Choosing N-representability conditions beyond P, Q and G: 10 electrons in 8 orbitals of methyl nitrite with its O2–N–O4 angle at 140°

Methyl nitrite (CH₃NO₂, SMILES CON=O, with its heavy atoms numbered from the left), with its O2–N–O4 angle set to 140°. Bond lengths in Å: N–O4 1.20; C–H5, C–H7 1.09. We keep 10 electrons in 8 localized RHF/6-31G orbitals, and freeze the other 22. Filled in the mean field: 1 = sp(N), 2 = sp(O2), 3 = σ(C–H5), 4 = σ(C–H7), 5 = π(N–O4). Empty: 6 = π*(N–O4), 7 = σ*(C–H5), 8 = σ*(C–H7).

H = Σ h_pq E_pq + ½ Σ (pq|rs)(E_pq E_rs − δ_qr E_ps), where E_pq = a_p†a_q + b_p†b_q, and a and b annihilate up and down electrons. Our bounds are for this finite model, defined by these rounded integrals, with h_pq = h_qp, (pq|rs) = (qp|rs) = (rs|pq) and all others zero. Repulsion integrals under 6 were replaced by their mean field. All energies are in millihartree.
h11 = −3747, h22 = −3959, h33 = −3487, h44 = −3487, h55 = −3282, h66 = −3307, h77 = −2599, h88 = −2599, h12 = −64, h23 = 25, h24 = 25, h27 = −2, h28 = −2, h34 = −156, h35 = 15, h36 = 17, h37 = −277, h38 = −39, h45 = −15, h46 = −17, h47 = −39, h48 = −277, h56 = −367, h57 = 4, h58 = −4, h67 = −5, h68 = 5, h78 = −9
(11|11) = 831, (11|22) = 333, (11|33) = 187, (11|44) = 187, (11|55) = 441, (11|66) = 562, (11|77) = 184, (11|88) = 184, (22|22) = 916, (22|33) = 256, (22|44) = 256, (22|55) = 241, (22|66) = 332, (22|77) = 260, (22|88) = 260, (33|33) = 692, (33|44) = 413, (33|55) = 187, (33|66) = 203, (33|77) = 635, (33|88) = 414, (44|44) = 692, (44|55) = 187, (44|66) = 203, (44|77) = 414, (44|88) = 635, (55|55) = 590, (55|66) = 542, (55|77) = 183, (55|88) = 183, (66|66) = 593, (66|77) = 200, (66|88) = 200, (77|77) = 632, (77|88) = 414, (88|88) = 632
(15|15) = 26, (16|16) = 58, (26|26) = 11, (34|34) = 19, (37|37) = 158, (38|38) = 20, (47|47) = 20, (48|48) = 158, (56|56) = 172, (78|78) = 20
(11|12) = −10, (11|35) = −8, (11|36) = −13, (11|37) = 12, (11|45) = 8, (11|46) = 13, (11|48) = 12, (11|56) = 149, (22|27) = 27, (22|28) = 27, (22|37) = 39, (22|38) = −9, (22|47) = −9, (22|48) = 39, (22|56) = 64, (22|67) = 14, (22|68) = −14, (22|78) = −14, (33|23) = −7, (33|27) = −13, (33|34) = 21, (33|36) = 15, (33|38) = 7, (33|46) = −6, (33|47) = 29, (33|48) = 96, (33|56) = 14, (33|57) = −6, (33|78) = 6, (44|24) = −7, (44|28) = −13, (44|34) = 21, (44|36) = 6, (44|37) = 96, (44|38) = 29, (44|46) = −15, (44|47) = 7, (44|56) = 14, (44|58) = 6, (44|78) = 6, (55|12) = −6, (55|36) = −9, (55|46) = 9, (55|56) = −76, (55|57) = 8, (55|58) = −8, (66|12) = −7, (66|35) = −6, (66|36) = −11, (66|37) = 12, (66|45) = 6, (66|46) = 11, (66|48) = 12, (66|56) = 40, (66|57) = 6, (66|58) = −6, (77|27) = −11, (77|34) = 13, (77|36) = 13, (77|37) = −16, (77|46) = −6, (77|47) = 21, (77|48) = 99, (77|56) = 14, (77|57) = −6, (88|28) = −11, (88|34) = 13, (88|36) = 6, (88|37) = 99, (88|38) = 21, (88|46) = −13, (88|48) = −16, (88|56) = 14, (88|58) = 6
(15|16) = 38, (16|26) = −7, (34|37) = 8, (34|38) = 17, (34|47) = 17, (34|48) = 8, (34|78) = 15, (37|48) = 42, (37|67) = 6, (37|78) = −6, (38|47) = 15, (38|78) = 17, (47|78) = 17, (48|68) = −6, (48|78) = −6

How cheaply can we bound the energy E of the lowest singlet to within 0.15? The variational 2-RDM (two-electron reduced density matrix) lower bound, or bootstrap, is a semidefinite program. Its unknowns are the one- and two-body moments (expectation values), and it minimizes ⟨H⟩ under conditions that the true state meets. The moments that it finds, the minimizer, need not be those of any state. They can be taken real, and averaged over spin rotations. We start with the sum rules ⟨N⟩ = 10, ⟨E_pq N⟩ = 10⟨E_pq⟩ and ⟨S²⟩ = 0, and with ⟨O†O⟩ ≥ 0 for every O that removes two electrons (the P condition), adds two (Q) or moves one (G). At each step we try further conditions, going on to larger ones, up to a limit, if none gains much. We shortlist them by their results, and from that list keep the cheapest that meets the target, or else the cheapest that gains at least half as much as the best.

For orbital 1, say, n1 = E11, m1 = 2 − n1, S1 is its spin, and z1, s1 and d1 project on zero, single and double occupation. A configuration lists the number of electrons in each orbital. The upper bound comes from a trial state, here the lowest singlet eigenvector, at −21611.345. Its main configurations, with their weights rounded down, are 22222000 93.7%, 22220200 3.8%, 22022020 0.78%, 22202002 0.78%, 02222200 0.31%, 22221100 0.23%. Numbers are computed in floating point unless they are called proved. Proved bounds are rounded outwards. Unproved energies and gains can be off by 1 in their last digit, as we round them so that they add up. Working uses the printed numbers, an expectation value given without working uses the unrounded moments, and a 0 may be a small number rounded.

Step 1. P, Q and G give −21612.586, which leaves a gap of 1.241. We show a few of the moments, rounded, in units of 10⁻⁵. We mostly pick ones that differ a lot from the trial state's, or that a test below depends on.
moment | meaning | trial state | minimizer
d8 | σ*(C–H7) doubly occupied | 844 | 910
z3 | σ(C–H5) empty | 838 | 908
m3m4 | holes in σ(C–H5) times holes in σ(C–H7) | 172 | 415
m3n7 | holes in σ(C–H5) times electrons in σ*(C–H5) | 3467 | 3697
n6n7 | electrons in π*(N–O4) times electrons in σ*(C–H5) | 165 | 982
n6n8 | electrons in π*(N–O4) times electrons in σ*(C–H7) | 165 | 982
E73² | a pair from σ(C–H5) to σ*(C–H5) | −18146 | −18757
Against the trial state, the minimizer changes the terms of H that move no electrons by +1.38. Among the others, it saves most on moving a pair from σ(C–H5) to σ*(C–H5) (−0.97), then a pair from σ(C–H7) to σ*(C–H7) (−0.97).
With K = n6 + n7 + n8 electrons excited, ⟨K(K − 1)⟩/⟨K⟩ would be 1 for double excitations alone. It is 1.04 in the trial state and 1.35 in the minimizer, whose excitations come in larger bunches.

Erdahl's T1 condition is ⟨O†O + OO†⟩ ≥ 0 for any sum O of products of three annihilators. The three-body terms cancel. T2 is like T1, but for products of a creator followed by two annihilators. The negative eigenvalues of the whole T1 matrix, over spin orbitals, add up to −2615 in those units, with most weight on products of the orbitals 347 (11%), 348 (11%), 378 (8%) and 478 (8%). Those of T2 add up to −19684, led by 5†17 (4%), 5†18 (4%), 1†35 (4%) and 1†45 (4%).

To find the numbered tests, we scan thousands of simple inequalities at the minimizer, and pick a few that it breaks, favouring short ones with a large estimated gain.

(1) This tests the amplitude for moving two electrons from σ(C–H7) and σ*(C–H5) to σ(C–H5) and σ*(C–H7) with the T2 operators u = E43a7, v = E87a7 and w = E34a7, writing (u,v) for ⟨u†v + vu†⟩.
(u,u) = ⟨m3 − ½ m3m4 − ½ m3n7 + ½ m4n7 − 2 S3·S4⟩ = 1889 − ½(415) − ½(3697) + ½(444) − 2(−47) = 149
(v,v) = ⟨½ n8 + d7 − ½ n7n8⟩ = ½(1891) + 910 − ½(460) = 1625.5
(w,w) = ⟨m4 − ½ m3m4 + ½ m3n7 − ½ m4n7 − 2 S3·S4⟩ = 1889 − ½(415) + ½(3697) − ½(444) − 2(−47) = 3402
(u,v) = ⟨½ E34E87⟩ = ½(−1304) = −652
(u,w) = ⟨E43²⟩ = 516
(v,w) = ⟨½ E43E87⟩ = ½(−68) = −34
For O = 7u + 3v − w, (O,O) = 49(149) + 9(1625.5) + 3402 + 42(−652) − 14(516) − 6(−34) = −9071.5, which is impossible. The trial state gives 2961.

(2) The spin of σ(C–H5) can couple to σ*(C–H7) only while that holds one electron, and S3·S8 is −¾ in a singlet and ¼ in a triplet. So S3·S8 ≤ ¼ s8.
⟨¼ s8 − S3·S8⟩ = ¼(71) − 41 = −23.25, which is impossible. The trial state gives 3.2.

(3) The spin of σ(C–H5) can't pair fully with σ(C–H7) and σ*(C–H5) at once. They have spin j ≤ 1, and its product with a spin ½ is at least −(j + 1)/2. So S3·(S4 + S7) ≥ −s3.
⟨s3 + S3·S4 + S3·S7⟩ = 72 + (−47) + (−45) = −20, which is impossible. The trial state gives 7.3. Mixing in 20/27.3 ≈ 73% of the trial state would repair it, so alone it can close at most that much of the gap.

Braces limit O to some orbitals. Three sets in braces give the orbitals for each of O's three factors. Doublet or quartet limits O to that spin. We can ask that a few orbitals have a positive reduced density matrix, with only the electron numbers and spins that the other orbitals can complete. Its higher moments are new unknowns, shared with any other condition on those orbitals.
A condition's cost is its number of Lagrange multipliers: one for an equation or inequality, and r(r + 1)/2 for each spin block with r rows, which makes 6304 for P, Q and G. Its least eigenvalue is that of its matrix at the current minimizer, in the moments' units, with a row for each distinct product of operators. Its gain is the rise in the bound when we add it and solve again. A density matrix has a row for each allowed state. Higher moments are chosen to make the least eigenvalue as large as possible, even where kept conditions share them.
To search for good orbitals for a type of condition, we estimate the gains of many choices, solve with up to three of the most promising, and list the best. Other candidates may just take the orbitals of a numbered test. In all we solve with 14 conditions, and list 9.
condition | cost | least eigenvalue | gain
(3) alone | 1 | – | 0.008
(1) with any coefficients | 6 | −161 | 0.144
density matrix of {3,8} | 15 | −13 | 0.016
density matrix of {3,4,7} | 105 | −4.6 | 0.427
T2 on {3,4,8}†{7}{3,4,7} | 141 | −88 | 0.442
quartet T2 on {3,4,7,8} | 300 | −109 | 0.913
doublet T2 on {7,8}†{3,4}{6,7,8} | 300 | −126 | 0.564
T2 on {3,4,7,8}†{3,4}{7,8} | 664 | −126 | 0.898
T1 on {2,3,4,7,8} | 875 | −109 | 0.988
We keep quartet T2 on {3,4,7,8}, and the gap falls to 0.328.

Step 2.
moment | meaning | trial state | minimizer
m1n6 | holes in sp(N) times electrons in π*(N–O4) | 1350 | 1412
n6n7 | electrons in π*(N–O4) times electrons in σ*(C–H5) | 165 | 1186
n6n8 | electrons in π*(N–O4) times electrons in σ*(C–H7) | 165 | 1186
S4·S7 | spin correlation of σ(C–H7) and σ*(C–H5) | 29 | 42
E83E74 | electrons from σ(C–H5) to σ*(C–H7) and from σ(C–H7) to σ*(C–H5) | −822 | −1187
⟨K(K − 1)⟩/⟨K⟩ is 1.37, against 1.04 in the trial state.

The negative eigenvalues of T1 add up to −3082, led by 178 (18%), 378 (9%), 478 (9%) and 367 (5%). Those of T2 add up to −20972, led by 1†35 (4%), 1†45 (4%), 5†17 (4%) and 5†18 (4%).

(4) The spin of σ(C–H7) can couple to σ*(C–H5) only while that holds one electron. So S4·S7 ≤ ¼ s7.
⟨¼ s7 − S4·S7⟩ = −4, which is impossible. The trial state gives 3.2. So alone it can close at most 4/7.2 ≈ 56% of the gap.

(5) An odd number of electrons in sp(N), sp(O2) and π(N–O4) leaves a net spin. With Y = m1 + m2 + m5 − 2 n6 + 1 and T = S1 + S2 − S5, Y + 2Tz is odd, so its square is at least 1, and averaging over rotations gives 3Y² + 4T² ≥ 3.
⟨Y²⟩ = ⟨1 + 3 m1 + 3 m2 + 3 m5 + 2 z1 + 2 z2 + 2 z5 + 8 d6 + 2 m1m2 + 2 m1m5 − 4 m1n6 + 2 m2m5 − 4 m2n6 − 4 m5n6⟩ = 100000 + 3(718) + 3(41) + 3(8196) + 2(332) + 2(4) + 2(3975) + 8(4291) + 2(31) + 2(46) − 4(1412) + 2(3) − 4(79) − 4(16131) = 99487
⟨T²⟩ = ⟨¾ s1 + ¾ s2 + ¾ s5 + 2 S1·S2 − 2 S1·S5 − 2 S2·S5⟩ = ¾(54) + ¾(33) + ¾(247) + 2(−23) − 2(1) − 2(0) = 202.5
⟨3Y² + 4T² − 3⟩ = 3(99487) + 4(202.5) − 300000 = −729, which is impossible. The trial state gives 48.

We solve with 14 conditions, and list 9.
condition | cost | least eigenvalue | gain
(4) alone | 1 | – | 0.006
density matrix of {4,7} | 15 | −2.8 | 0.009
quartet T2 on {3,6,7,8} | 300 | −126 | 0.021
T2 on {3,7,8}†{4,7}{4,7,8} | 345 | −19 | 0.054
quartet T2 on {4,5,6,7,8}†{7,8}{3,4,6,8} | 630 | −139 | 0.108
T1 on {3,4,7,8}{3,4,7,8}{4,6,7,8} | 721 | −87 | 0.150
T1 on {2,3,4,7,8} | 875 | −14 | 0.081
density matrix of {1,2,5,6} | 902 | −0.90 | 0.064
doublet T2 on {3,4,7,8}†{7,8}{3,4,7,8} | 1176 | −21 | 0.101
We keep quartet T2 on {4,5,6,7,8}†{7,8}{3,4,6,8}, and the gap falls to 0.220.

Step 3.
moment | meaning | trial state | minimizer
m1m3 | holes in sp(N) times holes in σ(C–H5) | 12 | 773
m1n7 | holes in sp(N) times electrons in σ*(C–H5) | 13 | 777
m5n7 | holes in π(N–O4) times electrons in σ*(C–H5) | 154 | 125
E65² | a pair from π(N–O4) to π*(N–O4) | −38861 | −38921
E73E84 | electrons from σ(C–H5) to σ*(C–H5) and from σ(C–H7) to σ*(C–H7) | −5685 | −5862
⟨K(K − 1)⟩/⟨K⟩ is 1.27, against 1.04 in the trial state.

The negative eigenvalues of T1 add up to −1277, led by 178 (17%), 478 (14%), 378 (14%) and 177 (9%). Those of T2 add up to −13231, led by 5†17 (8%), 1†35 (8%), 5†18 (6%) and 1†45 (6%).

(6) This tests the amplitude for moving a pair from sp(N) to π(N–O4) with the T2 operators u = E51a7 and v = E15a7.
(u,u) = ⟨m1 − ½ m1m5 − ½ m1n7 + ½ m5n7 − 2 S1·S5⟩ = 688 − ½(10) − ½(777) + ½(125) − 2(1) = 355
(v,v) = ⟨m5 − ½ m1m5 + ½ m1n7 − ½ m5n7 − 2 S1·S5⟩ = 8202 − ½(10) + ½(777) − ½(125) − 2(1) = 8521
(u,v) = ⟨E51²⟩ = 2274
For O = 4u − v, (O,O) = 16(355) + 8521 − 8(2274) = −3991, which is impossible. The trial state gives 1918.

We solve with 11 conditions, and list 8.
condition | cost | least eigenvalue | gain
T2 on {1,5}†{7}{1,5} | 46 | −118 | 0.002
T2 on {1,5}†{1,5}{3,7} | 172 | −121 | 0.002
doublet T2 on {1,5}†{1,5}{3,7,8} | 300 | −143 | 0.004
quartet T2 on {1,5,7,8} | 300 | −141 | 0.004
T2 on {1,5,7} | 423 | −119 | 0.002
T1 on {3,4,7,8}{3,4,7,8}{4,6,7,8} | 721 | −11 | 0.050
T1 on {3,4,6,7}{3,4,7,8}{3,4,7,8} | 721 | −11 | 0.050
quartet T2 on {1,2,5}†{1,4,5,7,8}{3,4,5,7,8} | 1035 | −162 | 0.005
We keep T1 on {3,4,7,8}{3,4,7,8}{4,6,7,8}, and the gap falls to 0.170.

Step 4.
moment | meaning | trial state | minimizer
m1m3 | holes in sp(N) times holes in σ(C–H5) | 12 | 655
m1n7 | holes in sp(N) times electrons in σ*(C–H5) | 13 | 657
E65² | a pair from π(N–O4) to π*(N–O4) | −38861 | −38916
E87m1 | an electron from σ*(C–H5) to σ*(C–H7), times holes in sp(N) | −1 | −286
E73E84 | electrons from σ(C–H5) to σ*(C–H5) and from σ(C–H7) to σ*(C–H7) | −5685 | −5871
Against the trial state, the minimizer changes the terms of H that move no electrons by +0.458. Among the others, it saves most on moving two electrons from σ(C–H5) and σ(C–H7) to σ*(C–H5) and σ*(C–H7) (−0.140), then a pair from π(N–O4) to π*(N–O4) (−0.095), then a pair from σ(C–H5) to σ*(C–H5) (−0.072).
⟨K(K − 1)⟩/⟨K⟩ is 1.23, against 1.04 in the trial state.

The negative eigenvalues of T1 add up to −798, led by 178 (15%), 378 (13%), 478 (13%) and 177 (8%). Those of T2 add up to −10982, led by 1†35 (9%), 5†17 (9%), 5†18 (7%) and 1†45 (7%).

(7) This tests the amplitude for moving a pair from sp(N) to π(N–O4) with the T2 operators u = E51a7, v = E15a7 and w = E51a8.
(u,u) = ⟨m1 − ½ m1m5 − ½ m1n7 + ½ m5n7 − 2 S1·S5⟩ = 683 − ½(9) − ½(657) + ½(78) − 2(0) = 389
(v,v) = ⟨m5 − ½ m1m5 + ½ m1n7 − ½ m5n7 − 2 S1·S5⟩ = 8195 − ½(9) + ½(657) − ½(78) − 2(0) = 8480
(w,w) = ⟨m1 − ½ m1m5 − ½ m1n8 + ½ m5n8 − 2 S1·S5⟩ = 683 − ½(9) − ½(610) + ½(112) − 2(0) = 429.5
(u,v) = ⟨E51²⟩ = 2270
(u,w) = ⟨−½ E87m1 + ½ E87m5⟩ = −½(−286) + ½(2) = 144
(v,w) = 0
For O = 4u − v − w, (O,O) = 16(389) + 8480 + 429.5 − 8(2270) − 8(144) + 2(0) = −4178.5, which is impossible. The trial state gives 2705. So alone it can close at most 4178.5/6883.5 ≈ 61% of the gap.

We solve with 19 conditions, and list 12.
condition | cost | least eigenvalue | gain
(7) alone | 1 | – | 0.002
T2 on {1,5}†{1,5}{7,8} | 172 | −158 | 0.004
T1 on {7}{2,4,7,8}{3,5,7,8} | 289 | −6.8 | 0.005
quartet T2 on {1,5,7,8} | 300 | −159 | 0.004
T1 on {3,4,6,7}{3,4,7,8}{3,4,7,8} | 721 | 0 | 0.000
T2 on {1,5}†{1,2,5}{3,7,8} | 837 | −168 | 0.004
density matrix of {3,4,7,8} | 902 | −0.23 | 0.028
quartet T2 on {1,5,7}†{1,4,5,7,8}{3,4,5,7,8} | 1035 | −166 | 0.005
doublet T2 on {1,5}†{3,7,8}{1,2,5,6} | 1176 | −176 | 0.005
doublet T2 on {1,2,5}†{3,7,8}{1,2,5,6} | 2628 | −190 | 0.006
T1 on {2,3,4,5,7,8} | 2695 | −16 | 0.024
T2 on {3,4,6,7,8}†{3,4,8}{4,7,8} | 2950 | −12 | 0.016
The last addition has cut the gain of T1 on {3,4,6,7}{3,4,7,8}{3,4,7,8} from 0.050 to 0.000. We keep the density matrix of {3,4,7,8}, and the gap falls to 0.142.

T2′ extends T2 by letting each of its two squares add its own single annihilators, on any of the same orbitals, to O.
These four additions cost 2553, and meet the target. Leaving out each addition in turn would lose 0.000, 0.007, 0.013 and 0.028. So quartet T2 on {4,5,6,7,8}†{7,8}{3,4,6,8}, the costliest that the target can spare, could now be dropped, which would save 630 and leave a gap of 0.149. For comparison, P, Q and G would leave 0.127 with all of T1 at a cost of 15792, or 0.006 with all of T2′ at a cost of 164856.

For the conditions that we kept, the Lagrange multipliers write H as a constant plus terms with nonnegative expectation values (a sum-of-squares certificate, too long to print). Rounding them and the trial state, checking in exact arithmetic and rounding the result outwards proves −21611.488 ≤ E ≤ −21611.345.
Evaluating the certificate in the trial state shows where the remaining gap is, rounded so as to add up: 0.003 in P, 0.024 in Q, 0.094 in G, 0.003 in quartet T2 on {4,5,6,7,8}†{7,8}{3,4,6,8}, 0.010 in T1 on {3,4,7,8}{3,4,7,8}{4,6,7,8} and 0.008 in the density matrix of {3,4,7,8}. The other condition has under 0.001.